Gap of an XYZ ferromagnet at its factorizing field on the pyrochlore lattice

Spins ½ sit on the pyrochlore lattice (each site has 6 neighbours). H sums a term h over the bonds: P + 2Q, where P projects on |↑↑⟩ − 3|↓↓⟩ and Q on the singlet. Bound the least nonzero level Δ in the limit of large tori.

All bounds are rounded outwards (lower ones down, upper ones up). The percentage width comes from the printed bounds.

In Pauli matrices, h = 3/4 − (13/20)XX′ − (7/20)YY′ − (1/4)ZZ′ − (1/5)(Z + Z′). The two uniform products of |↑⟩ ± (√3/3)|↓⟩ have zero energy, and overlap by 1/2 per site.

Upper bounds. Call one ground state's spin 0 and the orthogonal spin 1. Then h gives 01 the energy 13/10 and 11 the energy 2/5, with amplitude −7/10 for 01 ↔ 10 and −√3/5 for 01 ↔ 11. Waves of a few flips become orthogonal to both ground states on large tori. One flip spread evenly over all sites costs 6 × 3/5 = 18/5. The normalized uniform waves of one flip and two on bonds have the matrix [[18/5,−6/5], [−6/5,53/5]], whose lowest level gives Δ ≤ 3.41. Bloch waves of all configurations within 1, 2 moves of one flip (16, 96 per cell, 0.06 s) give 3.41, 3.37, and 96.0% of the best one's weight is on single flips. Allowing up to 4 moves gains nothing in the first 3 digits.

Lower bounds come from H² ≥ γH. In H², products of disjoint bonds are ≥ 0, and adjacent ones obey {h,h′} ≥ −c(h + h′), with c set by the worse parity sector of three spins:
on ↓↑↑, ↑↓↑, ↑↑↓, ↓↓↓: h + h′ = [[11,−10,0,−3], [−10,20,−10,0], [0,−10,11,−3], [−3,0,−3,18]]/10, {h,h′} = [[20,−110,109,−57], [−110,200,−110,60], [109,−110,20,−57], [−57,60,−57,162]]/100, c = 89/110
Also h ≤ h² ≤ 2h. So each bond is left with γ = 1 − 10 × 89/110 ≈ −7.1, which proves nothing.

Knabe's argument squares the star of bonds at each site, which counts each adjacent pair once and each h² twice. The star of 6 has gap ≥ 0.691. Then each bond is left with γ = 0.691 + 0.691 − 2 ≈ −0.62, which proves nothing.
The triangles of bonds have gap 6/5. Square each instead, correct the count of h², and pay c for the adjacent pairs left over. Then each bond is left with γ = 2 × 6/5 − 2 − 6 × 89/110 ≈ −4.5, which proves nothing.

A semidefinite program instead splits H² − γH, sharing out its nearby products and each P and Q among clusters so that every cluster's operator is ≥ 0:
clusters added | shapes so far | unknown weights | Δ ≥ | seconds
three connected sites | 2 | 4 | fails (≈ −0.89) | 0.02
a site with its neighbours and all their mutual bonds | 3 | 15 | 1.22 | 0.3
loops of 3 and 6 sites | 4 | 20 | 1.22 | 0.3
all connected sets of 4 | 8 | 46 | 1.22 | 0.5
all connected sets of 5 | 18 | 164 | 1.65 | 1
two loops with a common bond, up to 7 sites | 19 | 190 | 2.10 | 1
Without the products of disjoint bonds, the last row would give 0.676.

So 2.10 ≤ Δ ≤ 3.37, a width of 38% of the upper bound.